Sum-rule bounds on the π polarizability of CH₂CHCHCHCHCHS

C₆H₇S is the planar all-trans zigzag CH₂–CH–CH–CH–CH–CH–S, numbered 1 to 7 in that order. Its chain bonds lie in the yz plane at ±30° to +y, with the even atoms towards +z, and all its angles are 120°. It has C1–C2 = 1.36, C2–C3 = 1.44, C3–C4 = 1.39, C4–C5 = 1.42, C5–C6 = 1.41, C6–S7 = 1.68 and C–H = 1.09 Å. Ĥ is the Coulomb Hamiltonian of 7 π electrons (52 more are frozen) in 7 orbitals: π₁² π₂² π₃² π₄¹ of Hartree–Fock (ROHF) in cc-pVDZ, and the 3 virtual π combinations closest to the STO-3G space. Its rounded integrals define a finite-basis problem, not the continuum one. Energies are in Eh, with totals counted from E(ROHF) = −628.751 Eh. The spin-averaged Fock levels are π₁ −0.486 (26% on C4), π₂ −0.425 (26% on C6), π₃ −0.330, π₄ −0.149 (68% on S7), π₅ 0.155 (22% each on C1 and C3), π₆ 0.292 and π₇ 0.385 (26% each on C3 and C4). Percentages are uncertified weights of orbitals on atoms and, below, of vectors in excitations i → a of the ROHF determinant (only the largest are listed).

ψ is the lowest of 784 ²A″ states (in Cs). An excited state n, at ω above it, has strength s = |⟨n|Y|ψ⟩|², where Y sums the electrons' coordinates. Bound α_yy = 2Σs/ω, and likewise α_zz, in atomic units, from the sums m_k = Σsωᵏ, which are expectation values in ψ, and a sharp floor under ω. Bounds are rounded outwards. Widths are taken from the printed bounds; other table entries, intermediate steps and diagnostics use unrounded values.

Y takes ψ into 783 excited ²A″ states, as 32% π₃ → π₄, 25% π₃ → π₅ and 25% π₄ → π₅. The lowest (37% π₃ → π₄) has ω ≥ Δ = 0.095. Both ψ and Δ come from an untimed diagonalization, and are then verified. The sums are m₀ = 11.3159, m₁ = 3.01855, m₂ = 0.901023 and m₃ = 0.307927. Putting every ω at Δ gives Unsöld's α_yy ≤ 2m₀/Δ = 22.632/0.095 ≈ 239. The mean is a₁ = m₁/m₀ = 0.26675, so by convexity α_yy ≥ 22.632/0.26675 ≈ 84.8. With the variance b₁² = m₂/m₀ − a₁² ≈ 0.008467, the worst case is a 2×2 matrix with elements a₁, b₁ and a* that has one level at Δ. That needs a* = 0.095 + 0.008467/(0.26675 − 0.095) ≈ 0.1443, so α_yy ≤ 22.632/(0.26675 − 0.008467/0.1443) ≈ 108.8. From m₃ the true element is a₂ ≈ 0.4385, and 22.632/(0.26675 − 0.008467/0.4385) ≈ 91.4 is a lower bound again. In general the sums through m_2k fix k Lanczos steps, and α_yy = 2m₀/(a₁ − b₁²/(a₂ − b₂²/…)). As the derivatives of 1/ω alternate in sign, this is too low when cut off after a_k (Gauss), and too high when closed by the a* that puts a pole at Δ (Radau):
k | a_k | b_k | a* | α_yy ≥ | ≤ | width/middle
1 | 0.2668 | 0.09202 | 0.1443 | 84.8 | 108.8 | 25%
2 | 0.4385 | 0.2480 | 0.3041 | 91.4 | 98.1 | 7.1%
3 | 0.8013 | 0.4111 | 0.4348 | 93.0 | 95.3 | 2.4%
4 | 0.8174 | 0.4852 | 0.7104 | 93.7 | 94.8 | 1.2%
5 | 1.016 | 0.5047 | 0.9287 | 94.23 | 94.67 | 0.47%
6 | 1.263 | 0.5864 | 1.123 | 94.49 | 94.65 | 0.17%
7 | 1.661 | 0.7708 | 1.200 | 94.580 | 94.638 | 0.061%
8 | 1.949 | 0.7731 | 0.8935 | 94.608 | 94.633 | 0.026%

The 8 steps take 5 ms. At k = 2, Gauss puts the rounded strengths 9.52 at 0.227 and 1.80 at 0.479, and Radau 1.21 at 0.095, 9.69 at 0.272 and 0.42 at 0.643. The uncertified spectrum's main lines are 0.489 at 0.096 (37% π₃ → π₄), 7.46 at 0.228 (42% π₃ → π₄) and 1.27 at 0.397 (24% π₃ → π₅). Radau's pole at Δ gives 26% of its bound, and the real level 11% of α_yy. The upper side has 52% of the unrounded slack. The oscillator strengths sum to 2m₁ = 6.04, against 7 active electrons.

Z takes ψ into 783 excited ²A″ states, as 34% π₁ → π₇, 28% π₂ → π₆ and 19% π₃ → π₅. The lowest (37% π₃ → π₄) has ω ≥ Δ = 0.095. Here m₀ = 1.933, so α_zz ≤ 3.867/0.095 ≈ 40.8, and then:
k | a_k | b_k | a* | α_zz ≥ | ≤ | width/middle
1 | 0.5173 | 0.1344 | 0.1377 | 7.47 | 10.02 | 29%
2 | 0.4762 | 0.2403 | 0.2656 | 8.06 | 8.65 | 7.1%
3 | 0.6735 | 0.4480 | 0.5872 | 8.20 | 8.46 | 3.1%
4 | 0.9340 | 0.4961 | 0.8045 | 8.30 | 8.42 | 1.4%
5 | 1.067 | 0.4434 | 0.8440 | 8.367 | 8.406 | 0.47%
6 | 1.312 | 0.6342 | 0.9539 | 8.387 | 8.403 | 0.19%

By each table's last row, the difference α_yy − α_zz lies in [86.205, 86.246], and its sign is settled at k = 1. At a frequency ν < 0.095, 2/ω becomes 1/(ω − ν) + 1/(ω + ν). At k = 8, the ν² coefficient of α_yy lies in [2546, 2575], and α_yy(ν) in:
ν | k = 1 | k = 2 | k = 8
0.029 | [85.8, 114.7] | [92.8, 101.5] | [96.858, 96.913]
0.057 | [88.9, 140.6] | [97.2, 115.6] | [105.01, 105.35]
0.086 | [94.6, 354.5] | [105, 222] | [141, 153]

Changing C1–C2 from 1.36 Å, with new orbitals:
C1–C2 | Δ | m₀ | a₁ | b₁ | α_yy at k = 1 | at k = 8
1.20 Å | 0.102 | 10.56 | 0.2839 | 0.108 | [74.3, 98.7] | [84.352, 84.367]
1.50 Å | 0.084 | 11.97 | 0.2540 | 0.0844 | [94.2, 121.4] | [104.463, 104.510]
1.60 Å | 0.072 | 12.43 | 0.2459 | 0.0812 | [101, 134] | [111.92, 112.03]

So α_yy rises at each step from 1.20 Å to 1.60 Å.